3 to 21 fermions held together by a linear potential in two dimensions

N identical fermions move in the two-dimensional continuum at zero total momentum, with H = Σpᵢ²/2m + Σv(rᵢⱼ) over all pairs and v(r) = r. Units are ħ = m = 1. All have the same spin. Bound the bottom E of the spectrum for N = 3, 6, 10 and 21.

Bounds are rounded outwards (lower ones down, upper ones up), with each boson energy in the summary rounded up. Gaps come from the printed numbers.

Pairs. At zero total momentum H is the sum over pairs of ap² + v with a = 2/N (Hall–Post), so an even pair is above that operator's lowest even level, and an odd pair above its lowest odd one. Here every pair is odd.
Stars. H is also half the sum, over each choice of a central particle, of the others moving independently around it in ap² + v with a = 1/(N − 1) (Lévy-Leblond). They must fill its levels by Pauli's rule. Let Fₙ be the sum of the lowest n states; labels such as 1p count the levels within a partial wave. A spin state with n particles then contributes [(N − n)Fₙ + nFₙ₋₁]/2.
Upper bounds come from determinants of oscillator orbitals, the lowest being exp(−r²/2s), filled in the order x, y, xx, xy, …. With Q quanta, their internal kinetic energy is (Q + (N − 1))/2s, and their potential energy is a sum of Talmi integrals Iₖ, the means of v in the densities r²ᵏ exp(−r²/2s). As v is concave in r², any tangent α + λr² lies above it, and that solvable problem bounds E from the same side (envelope theory).

N = 3. At a = 2/3 the even and odd levels are at least 1.517 and 2.509. So E ≥ 3 × 2.509 ≥ 7.527. At a = 1/2 the lowest states are at or above 1.378 (1s) and 2.279 (1p ×2), so E ≥ 1.5 F₂ = 1.5 × 3.657 ≥ 5.485. The determinant has Q = 2 and ⟨H⟩ = 2/s + 3I₁. At s = 0.795, I₀, I₁, … ≈ 1.1175, 1.6762, so ⟨H⟩ ≈ 2.516 + 5.029 and E ≤ 7.545. The tangent at r = 1.75 has α ≈ 0.8750 and λ ≈ 0.2857, so E ≤ 3α + 4√(6λ) ≤ 7.863.

N = 6. At a = 1/3 the even and odd levels are at least 1.204 and 1.991. So E ≥ 15 × 1.991 ≥ 29.86. At a = 1/5 the lowest states are at or above 1.015 (1s), 1.679 (1p ×2), 2.146 (2s) and 2.232 (1d ×2), so E ≥ 3 F₅ = 3 × 8.751 ≥ 26.25. The determinant has Q = 8 and ⟨H⟩ = 6.5/s + 15I₁ − 9I₂ + 9I₃. At s = 0.552, I₀, I₁, … ≈ 0.9312, 1.397, 1.746, 2.037, so ⟨H⟩ ≈ 11.78 + 23.57 and E ≤ 35.35. The tangent at r = 1.65 has α ≈ 0.8250 and λ ≈ 0.3030, so E ≤ 15α + 13√(12λ) ≤ 37.17.

N = 10. At a = 1/5 the even and odd levels are at least 1.015 and 1.679. So E ≥ 45 × 1.679 ≥ 75.55. At a = 1/9 the lowest states are at or above 0.835 (1s), 1.380 (1p ×2), 1.764 (2s), 1.835 (1d ×2), 2.160 (2p ×2) and 2.239 (1f ×2), so E ≥ 5 F₉ = 5 × 15.588 ≥ 77.94. The determinant has Q = 20 and ⟨H⟩ = 14.5/s + 45I₁ − 55I₂ + 85I₃ − 60I₄ + 30I₅. At s = 0.424, I₀, I₁, … ≈ 0.816099, 1.22415, 1.53019, 1.78522, 2.00837, 2.20921, so ⟨H⟩ ≈ 34.198 + 68.444 and E ≤ 102.65. The tangent at r = 1.61 has α ≈ 0.80500 and λ ≈ 0.31056, so E ≤ 45α + 29√(20λ) ≤ 108.50.

N = 21. At a = 2/21 the even and odd levels are at least 0.793 and 1.311. So E ≥ 210 × 1.311 ≥ 275.3. At a = 1/20 the lowest states are at or above 0.639 (1s), 1.058 (1p ×2), 1.352 (2s), 1.406 (1d ×2), 1.655 (2p ×2), 1.716 (1f ×2), 1.904 (3s), 1.938 (2d ×2), 2.000 (1g ×2), 2.161 (3p ×2), 2.205 (2f ×2) and 2.265 (1h ×2), so E ≥ 10.5 F₂₀ = 10.5 × 34.438 ≥ 361.5. The determinant has Q = 70 and ⟨H⟩ ≈ 45/s + 574.8 √s. At s = 0.291, ⟨H⟩ ≈ 154.6 + 310.1 and E ≤ 464.7. The tangent at r = 1.57 has α ≈ 0.7850 and λ ≈ 0.3185, so E ≤ 210α + 90√(42λ) ≤ 494.1.

Summary. The first bound puts every pair in the even level. The gap is between the best lower bound and the upper one, relative to the trial state's kinetic energy.
N | no Pauli rule | parity | stars | upper bound | gap
3 | 4.551 | 7.527 | 5.485 | 7.545 | 0.72% (parity)
6 | 18.06 | 29.86 | 26.25 | 35.35 | 47% (parity)
10 | 45.67 | 75.55 | 77.94 | 102.65 | 72% (stars)
21 | 166.5 | 275.3 | 361.5 | 464.7 | 67% (stars)
Subtracting the energy of a Gaussian state of as many bosons proves that antisymmetry costs at least 7.527 − 4.570 = 2.957 for N = 3, 29.86 − 18.14 = 11.72 for N = 6, 77.94 − 45.89 = 32.05 for N = 10 and 361.5 − 167.3 = 194.2 for N = 21.